Two-mode Rabi model: can a converged truncation be trusted?

A doublet (σz = ±1, σ₊ = σ₋† = |↑⟩⟨↓|) couples to untruncated oscillators a and b. In units of a's quantum,
H = a†a + b†b + 6σz + 0.9(ab + a†b†)(σ₊ + σ₋).
Among the states that H connects to |1,0,↓⟩ (one quantum in a, none in b), the lowest level seems to settle when a few are kept. Is that plateau the sector's ground energy?

Bounds are rounded outwards (lower ones down, upper ones up). Gaps and percentages come from the printed numbers, and the percentage for the plateau is rounded up.

abσ₊ annihilates |1,0,↓⟩, and a†b†σ₊ and a†b†σ₋ alternately generate |1,0,↓⟩, |2,1,↑⟩, |3,2,↓⟩, |4,3,↑⟩, |5,4,↓⟩, …. In this chain d(n) = ⟨n|H|n⟩ and β(n) = ⟨n−1|H|n⟩², counting sites from 0.
|2j+1,2j,↓⟩: d(2j) = (2j+1) + 2j − 6 = 4j − 5, β(2j) = 0.81(2j+1)(2j).
|2j+2,2j+1,↑⟩: d(2j+1) = (2j+2) + (2j+1) + 6 = 4j + 9, β(2j+1) = 0.81(2j+2)(2j+1).
Thus d = −5, 9, −1, 13, 3, 17, 7, 21, … and β = 0, 1.62, 4.86, 9.72, 16.2, 24.3, 34.02, 45.36, ….

Cut after sites 1, 2, 3, 4, 6 and 8, the chain gives the upper bounds −5.1147733, −5.1251257, −5.1268271, −5.1270767, −5.1271305 and −5.1271325.

Further along, a flat wave of alternating sign has about this energy:
n | (d(n) + d(n+1))/2 | β(n+1) | β(n+2) | mean d minus both √β
2 | 6 | 9.72 | 16.2 | −1.14
4 | 10 | 24.3 | 34.02 | −0.762
10 | 22 | 106.92 | 126.36 | 0.419
20 | 42 | 374.22 | 409.86 | 2.41
40 | 82 | 1394.82 | 1462.86 | 6.41
100 | 202 | 8344.62 | 8509.86 | 18.4
200 | 402 | 32887.62 | 33214.86 | 38.4
400 | 802 | 130573.62 | 131224.86 | 78.4

For any weight q > 0, a link can lower the energy by at most qψ(n)² + (β/q)ψ(n−1)², by a completed square. So H ≥ diag R, with R(n) = d(n) − q(n) − β(n+1)/q(n+1) and q(0) = 0. The weights q(2j) = 0.75(2j+1) and q(2j+1) = 0.9(2j+2) give, for n ≥ 1,
R(2j) = 4j − 5 − 0.75(2j+1) − 0.9(2j+1) = 0.7j − 6.65,
R(2j+1) = 4j + 9 − 0.9(2j+2) − 1.08(2j+2) = 0.04j + 5.04.
So the lowest energy is E ≥ R(2) = −5.95.

Now keep up to 8 sites exact. For the tail, q(2j) = 0.9(2j+1) and q(2j+1) = 2j+2 give, for n ≥ 1,
R(2j) = 4j − 5 − 0.9(2j+1) − 0.81(2j+1) = 0.58j − 6.71,
R(2j+1) = 4j + 9 − (2j+2) − 0.9(2j+2) = 0.2j + 5.2.
Beyond site 7, R(n) ≥ R(8) = −4.39 ≥ x = −5.12715, so there the pivots of H − x, eliminated inwards by p(n) = d(n) − x − β(n+1)/p(n+1), are at least q(n). From q(8) = 8.1, rounding down:
p(7): 26.12715 − 58.32/8.1 → 18.92715
p(6): 12.12715 − 45.36/18.92715 → 9.73059
p(5): 22.12715 − 34.02/9.73059 → 18.63095
p(4): 8.12715 − 24.3/18.63095 → 6.82286
p(3): 18.12715 − 16.2/6.82286 → 15.75277
p(2): 4.12715 − 9.72/15.75277 → 3.51011
p(1): 14.12715 − 4.86/3.51011 → 12.74257
p(0): 0.12715 − 1.62/12.74257 → 0.00001
All are positive, so E ≥ −5.12715. Each row below is a separate certificate, whose pivots keep more digits than the worked ones. With S = d(0) − E ≈ 0.127:
last site kept | lower (pivots) | upper (chain cut there) | gap/S | time
1 | −6.13 (tail) | −5.11 | 8.0 | 3 ms
2 | −5.55 (tail) | −5.12 | 3.4 | 3 ms
3 | −5.55 (tail) | −5.12 | 3.4 | 3 ms
4 | −5.12741 | −5.12707 | 0.0027 | 3 ms
6 | −5.1271405 | −5.1271305 | 7.9e-5 | 3 ms
7 | −5.12713305 | −5.12713223 | 6.5e-6 | 4 ms
(tail): set by the least R further out.

So the plateau is the lowest level, to within 0.0005% of S. The last trial state peaks on site 0, |1,0,↓⟩, with ⟨a†a⟩ ≈ 1.02, ⟨b†b⟩ ≈ 0.0183 and ⟨σz⟩ ≈ −0.980 (uncertified). The first bound is short by 648% of S.